Choosing moments to bound the energy of a seven-site cluster with nine bonds in the extended Hubbard model

The seven sites have one orbital each, and the nine bonds are 1–2–3–4–5–6, 1–5, 2–6, 2–7 and 4–6. The Hamiltonian is H = −t Σ hᵢⱼ + U Σ nᵢ↑nᵢ↓ + V Σ (nᵢ − 1)(nⱼ − 1), where hᵢⱼ = Σσ (c†ᵢσ cⱼσ + h.c.) hops along a bond. Here t = 1, U = 2 and V = 1 on the bonds, so energies are in units of t.

E₀ is the lowest energy of this finite lattice model with four electrons. Which of 11 families of constraints raise a lower bound on it most?

Bounds are rounded outwards (lower ones down, upper ones up). Unless stated otherwise, gaps and percentages come from the printed numbers.

The one-electron levels are −2.806, −1.106, −0.618, 0, 0.544, 1.618 and 2.368, so four free electrons close a shell below a gap of 0.488, at a total of −7.82. With the interaction, the best determinant found gives E₀ ≤ −7.361192, and a Lanczos vector of spin 0 over 441 determinants gives E₀ ≤ −7.446054. Their difference, 0.084862, serves as the correlation energy.

A ground state makes the matrix ⟨A†B⟩ positive semidefinite for A, B in any list of operators, and has ⟨A†(Σnᵢ − 4)⟩ = 0, so the least ⟨H⟩ under these conditions is a lower bound. The first list has 1, cᵢσ, nᵢ, nᵢ↑nᵢ↓, cᵢ↑cᵢ↓, the spins Sᵢ and their adjoints. Averaging over spin rotations and the symmetry (1↔3, 4↔5) leaves 99 unknown moments, and the bound is −8.926031. No state has the optimal moments found. They make site 2 empty, single and double with probabilities p₀ = 0.352, p₁ = 0.000 and p₂ = 0.648, for which Cauchy–Schwarz limits √(⟨h₁₂⟩² + ⟨h₂₃⟩² + ⟨h₂₆⟩² + ⟨h₂₇⟩²) to √(8p₁)(√p₀ + √p₂) = 0.00, yet they have √(0.993² + 0.993² + 0.452² + 1.132²) = 1.86.

At site 4 the equations of motion are
  [c₄↑, H] = −c₃↑ − c₅↑ − c₆↑ + 2n₄↓c₄↑ + φc₄↑,
  [n₄↓c₄↑, H] = 2n₄↓c₄↑ + φn₄↓c₄↑ − (n₄↓c₃↑ − S⁻₄c₃↓ + c†₃↓c₄↑c₄↓) − (n₄↓c₅↑ − S⁻₄c₅↓ + c†₅↓c₄↑c₄↓) − (n₄↓c₆↑ − S⁻₄c₆↓ + c†₆↓c₄↑c₄↓),
where φ = (n₃ − 1) + (n₅ − 1) + (n₆ − 1) is the potential of the other sites.
They suggest some of these 11 candidates, each taken together with adjoints, spin-rotated images and i ↔ j:
- Hubbard operators: nᵢ↓cᵢ↑ on the 7 sites
- bond hops: c†ᵢσ cⱼσ′ on the 9 bonds
- bond pairs: cᵢσ cⱼσ′ on the 9 bonds
- spin-dressed electrons: Sᶻᵢcⱼ↑ + S⁻ᵢcⱼ↓ on the 9 bonds
- charge-dressed electrons: nᵢcⱼ↑ on the 9 bonds
- spin-dressed Hubbard operators: Sᶻᵢ(nⱼ↓ − ½)cⱼ↑ + S⁻ᵢ(nⱼ↑ − ½)cⱼ↓ on the 9 bonds
- distant charge dressings: nᵢcₖ↑ on the 10 pairs i, k two bonds apart
- distant hops: c†ᵢσ cₖσ′ on the 10 pairs i, k two bonds apart
- two-site density matrices: ρ ⪰ 0 on the 9 bonds
- three-site density matrices: ρ ⪰ 0 on the 15 connected triples
- stationarity conditions: ⟨[H, A†B]⟩ = 0, true of any eigenstate, for A and B of the form cᵢ↑ or nᵢ↓cᵢ↑

Each round tries every candidate left. The table gives the share of the remaining gap that it closes, and the best is kept. A row ends when its family is kept. We stop after six rounds. Figures for sets whose bounds aren't printed use unrounded values.

candidate | round 1 | round 2 | round 3 | round 4 | round 5 | round 6
Hubbard operators | 20% | 30% | 63%
bond hops | 81% | 44% | 38% | 17% | 13% | 10%
bond pairs | 43% | 7% | 9% | 2% | 1% | 1%
spin-dressed electrons | 3% | 26% | 42% | 54% | 47%
charge-dressed electrons | 74% | 63%
spin-dressed Hubbard operators | 1% | 20% | 17% | 25% | 29% | 18%
distant charge dressings | 62% | 36% | 40% | 76%
distant hops | 48% | 6% | 12% | 39% | 0% | 0%
two-site density matrices | 44% | 0% | 0% | 0% | 0% | 0%
three-site density matrices | 86%
stationarity conditions | 0% | 13% | 19% | 19% | 20% | 8%

round | added | moments | largest block | seconds for the kept set | E₀ ≥ | gap/correlation energy
1 | three-site density matrices | 693 | 10 | 0.7 | −7.656408 | 248%
2 | charge-dressed electrons | 744 | 16 | 0.9 | −7.524447 | 92%
3 | Hubbard operators | 761 | 21 | 1.0 | −7.475237 | 34%
4 | distant charge dressings | 924 | 29 | 1.5 | −7.452978 | 8.2%
5 | spin-dressed electrons | 1143 | 40 | 2.9 | −7.449708 | 4.3%
6 | spin-dressed Hubbard operators | 1443 | 51 | 4.8 | −7.449067 | 3.6%

The stationarity conditions work together with the three-site density matrices: they raise the bound by under 0.001 in round 1, but by 0.028 in round 2. Once the three-site density matrices are in, the gain from bond hops falls from 1.201 to 0.093. Leaving one family out of the final set multiplies its gap by 1.99 (three-site density matrices), 10 (charge-dressed electrons), 4.9 (Hubbard operators), 3.5 (distant charge dressings), 1.64 (spin-dressed electrons) and 1.21 (spin-dressed Hubbard operators).

Here are some uncertified moments of the optima found, beside the symmetry-averaged trial state's.

moment | round 1 | round 2 | round 6 | trial state
⟨n₁⟩ | 0.229 | 0.192 | 0.170 | 0.169
⟨n₂⟩ | 1.351 | 1.421 | 1.470 | 1.472
⟨n₄⟩ | 0.799 | 0.812 | 0.822 | 0.823
⟨n₆⟩ | 0.372 | 0.357 | 0.342 | 0.341
⟨n₇⟩ | 0.222 | 0.215 | 0.205 | 0.204
⟨n₁↑n₁↓⟩ | 0.007 | 0.003 | 0.005 | 0.005
⟨n₂↑n₂↓⟩ | 0.464 | 0.495 | 0.537 | 0.538
⟨n₄↑n₄↓⟩ | 0.103 | 0.119 | 0.135 | 0.136
⟨n₆↑n₆↓⟩ | 0.028 | 0.020 | 0.024 | 0.024
⟨n₇↑n₇↓⟩ | 0.005 | 0.006 | 0.006 | 0.006
⟨h₁₂⟩ | 0.873 | 0.871 | 0.886 | 0.885
⟨h₁₅⟩ | 0.365 | 0.298 | 0.245 | 0.245
⟨h₂₆⟩ | 0.549 | 0.500 | 0.457 | 0.457
⟨h₂₇⟩ | 1.044 | 1.063 | 1.069 | 1.069
⟨h₄₅⟩ | 1.470 | 1.552 | 1.609 | 1.613
⟨S₁·S₂⟩ | −0.073 | −0.075 | −0.076 | −0.075
⟨S₁·S₅⟩ | −0.0002 | −0.004 | −0.004 | −0.004
⟨S₂·S₆⟩ | −0.028 | −0.034 | −0.019 | −0.019
⟨S₂·S₇⟩ | −0.104 | −0.106 | −0.111 | −0.112

The mean occupations per one-electron orbital, each rounded on its own, are:

level | round 1 | round 2 | round 6 | trial state
−2.806 | 1.972 | 1.954 | 1.948 | 1.949
−1.106 | 1.696 | 1.787 | 1.835 | 1.836
−0.618 | 0.150 | 0.061 | 0.013 | 0.011
0.000 | 0.035 | 0.014 | 0.008 | 0.007
0.544 | 0.107 | 0.127 | 0.131 | 0.132
1.618 | 0.003 | 0.009 | 0.009 | 0.009
2.368 | 0.038 | 0.047 | 0.056 | 0.056

With the multipliers checked in interval arithmetic, the families kept give −7.449067 ≤ E₀ ≤ −7.446054. For other values of V, here is the bracket with the first list and Hubbard operators, and the share of it that one more family closes.

V | 0 | 0.25 | 0.5 | 2
E₀ ≤ | −6.762 | −6.736 | −6.825 | −10.227
E₀ ≥ | −7.138 | −7.258 | −7.544 | −11.942
bond hops | 11% | 40% | 59% | 85%
bond pairs | 0% | 15% | 19% | 61%
spin-dressed electrons | 70% | 33% | 14% | 10%
charge-dressed electrons | 39% | 67% | 82% | 96%
spin-dressed Hubbard operators | 32% | 14% | 6% | 2%
distant charge dressings | 25% | 56% | 69% | 78%
distant hops | 4% | 18% | 27% | 50%
two-site density matrices | 16% | 23% | 27% | 56%
three-site density matrices | 54% | 65% | 74% | 95%
stationarity conditions | 12% | 0% | 0% | 0%